The 4fσ level of NBe¹⁰⁺ at R = 1.5 bohr

An electron in ℝ³ has H = −½Δ − 7/r_A − 4/r_B in atomic units, with A and B fixed 1.5 apart. In ξ = (r_A+r_B)/1.5 and η = (r_B−r_A)/1.5, 4fσ has axial angular momentum m = 0, no node in ξ and 3 nodes in η. We enclose the 4fσ eigenvalue E.

Bounds are rounded outwards (lower ones down, upper ones up). Gaps and percentages come from the printed numbers, unless stated otherwise.

At R = 0 the level is the 4f state of charge 11, at −121/32. 1sσ, 2pσ, 3dσ and 4fσ never cross, so at large R they end at −49/2 (n = 1 on A), −8 (n = 1 on B), −49/8 (n = 2 on A) and −49/18 (n = 3 on A), 4fσ with parabolic numbers n₁ = 0, n₂ = 2.

With E = −(8/9)p², 2r_Ar_B(H−E) splits into
X = −∂(ξ²−1)∂ + p²(ξ²−1) − 16.5ξ on ξ > 1 and Y = −∂(1−η²)∂ + p²(1−η²) − 4.5η on |η| < 1.
Let α be X's lowest eigenvalue, and β Y's fourth. Both grow with p, and they cancel at the p of 4fσ. So any p and λ with α ≥ λ ≥ −β prove E ≥ −(8/9)p², and the reverse inequalities prove the reverse.

For a lower bound take p = 2.39 and λ = −15.05, and put ν = 16.5/2p = 825/239 and x = 4.78(ξ−1). Expand in Laguerre functions, f = e^(−x/2) Σ cₖLₖ(x). X is the diagonal 9.56(k+1/2) − ν(ν−1) − 16.5, plus D†D with D = x d/dx + x/2 − 586/239. D†D is a sum of squares that link neighbouring k. Dropping the squares that reach k ≥ 3 can only lower X + 15.05. It leaves a diagonal tail ≥ 23.5 and this form, exact in the proof and rounded here:
−5.134c₀² + 4.426c₁² + 13.99c₂² + (2.452c₀ + c₁)² + (1.452c₁ + 2c₂)².
Gaussian elimination, here and below on the exact form, gives the pivots 0.878 (c₀), 0.688 (c₁), 5.73 (c₂). Each negative one counts an eigenvalue under λ, and with no negative pivot, α ≥ −15.05.

On series Σ (2l+1)uₗPₗ(η) of Legendre polynomials, Y − 15.05 has the form Σ [(2l+1)(l²+l−19.55)uₗ² + 4.5(l+1)(uₗ−uₗ₊₁)² + 5.7121(l+1)(l+2)(uₗ−uₗ₊₂)²/(2l+3)]. Dropping the squares that reach l ≥ 7 leaves a tail ≥ 36.45 and this symmetric 7×7 band matrix:
l | diagonal | to l+1 | to l+2 | pivot
0 | −11.24 | −4.5 | −3.808 | −11.2
1 | −32.30 | −9 | −6.855 | −30.5
2 | −31.65 | −13.5 | −9.792 | −28.5
3 | −1.802 | −18 | −12.69 | 4.64
4 | 69.92 | −22.5 | −15.58 | 31.3
5 | 177.1 | −27 | – | 25.0
6 | 334.4 | – | – | 196
With 3 negative pivots, β ≥ 15.05 and E ≥ −(8/9)(2.39)² ≥ −5.078.

For an upper bound keep every square, but set the coefficients with k ≥ 3 or l ≥ 7 to zero, which can only raise α and β. At p = 2.37, λ = −15.1 and ν = 275/79, X + 15.1 gives
−5.296c₀² + 4.184c₁² + 13.66c₂² + (2.481c₀ + c₁)² + (1.481c₁ + 2c₂)² + (0.4810c₂)²,
which is about −2.1 at (c₀, c₁, c₂) = (11, −4, 1), so α < −15.1. Y − 15.1 gives Σ [(2l+1)(l²+l−19.6)uₗ² + 4.5(l+1)(uₗ−uₗ₊₁)² + 5.6169(l+1)(l+2)(uₗ−uₗ₊₂)²/(2l+3)]:
l | diagonal | to l+1 | to l+2 | pivot
0 | −11.36 | −4.5 | −3.745 | −11.4
1 | −32.56 | −9 | −6.740 | −30.8
2 | −32.13 | −13.5 | −9.629 | −29.1
3 | −2.478 | −18 | −12.48 | 3.83
4 | 69.05 | −22.5 | −15.32 | 20.6
5 | 194.5 | −27 | – | −72.6
6 | 386.0 | – | – | 458
With 4 negative pivots, β < 15.1 and E < −4.992.

Keeping N Laguerre and L Legendre terms, and tuning p, gives these bounds on E. The spreads are the distances between the two bounds on α, and on β, at the true p.
N | L | α spread | β spread | lower | upper | gap/(−E) | time
0 | 0 | – | – | −22.5 | none | – | 5 ms
2 | 5 | 0.3 | 2 | −6.06 | −4.91 | 23% | 7 ms
3 | 7 | 0.0006 | 0.02 | −5.054 | −5.041 | 0.26% | 6 ms
3 | 9 | 0.0006 | 3×10⁻⁵ | −5.04190 | −5.04153 | 0.0073% | 7 ms
4 | 9 | 2×10⁻⁶ | 3×10⁻⁵ | −5.041647 | −5.041627 | 0.00040% | 8 ms
4 | 11 | 2×10⁻⁶ | 2×10⁻⁸ | −5.04162894 | −5.04162809 | 1.7×10⁻⁵% | 9 ms
5 | 11 | 2×10⁻⁸ | 2×10⁻⁸ | −5.041628374 | −5.041628352 | 4.4×10⁻⁷% | 7 ms
The first row, with no squares, solves 2p + 8.25/p − 68.0625/p² = 9. With long cuts but one whole group of squares omitted, the bound is −8.51 without p²(1−η²) (69% too low), −8.36 without 4.5(1−η) (66% too low) and −7.18 without D†D (42% too low).

Uncertified, the eigenfunctions of X and Y for 4fσ have ⟨ξ⟩ = 1.405, ⟨ξ²⟩ = 2.107, ⟨η⟩ = −0.085 and ⟨η²⟩ = 0.476. So ⟨1/r_A⟩ = (4/3)(1.405 − 0.085)/(2.107 − 0.476) = 1.08, ⟨1/r_B⟩ = (4/3)(1.405 + 0.085)/(2.107 − 0.476) = 1.22. Their unrounded values give ⟨−½Δ⟩ = 7.39 and, by the virial theorem, dE/dR = −1.6.

Going through the united atom's n = 4 shell, cuts that reach a gap of 0.01% before rounding give:
level | ξ, η nodes | p | N | L | E
4sσ | 3, 0 | 1.7 | 5 | 6 | [−2.5902, −2.5899]
4pσ | 2, 1 | 1.9 | 5 | 7 | [−3.1917, −3.1916]
4pπ | 2, 0 | 1.8 | 5 | 6 | [−2.7881, −2.7879]
4dσ | 1, 2 | 2.3 | 4 | 8 | [−4.5443, −4.5442]
4dπ | 1, 1 | 2.0 | 4 | 6 | [−3.5059, −3.5056]
4dδ | 1, 0 | 1.8 | 4 | 5 | [−3.0249, −3.0247]
4fσ | 0, 3 | 2.4 | 3 | 9 | [−5.0419, −5.0415]
4fπ | 0, 2 | 2.2 | 3 | 7 | [−4.1832, −4.1829]
4fδ | 0, 1 | 2.0 | 3 | 6 | [−3.6231, −3.6229]
4fφ | 0, 0 | 1.9 | 3 | 5 | [−3.2440, −3.2439]
This proves 4fσ < 4dσ < 4fπ < 4fδ < 4dπ < 4fφ < 4pσ < 4dδ < 4pπ < 4sσ.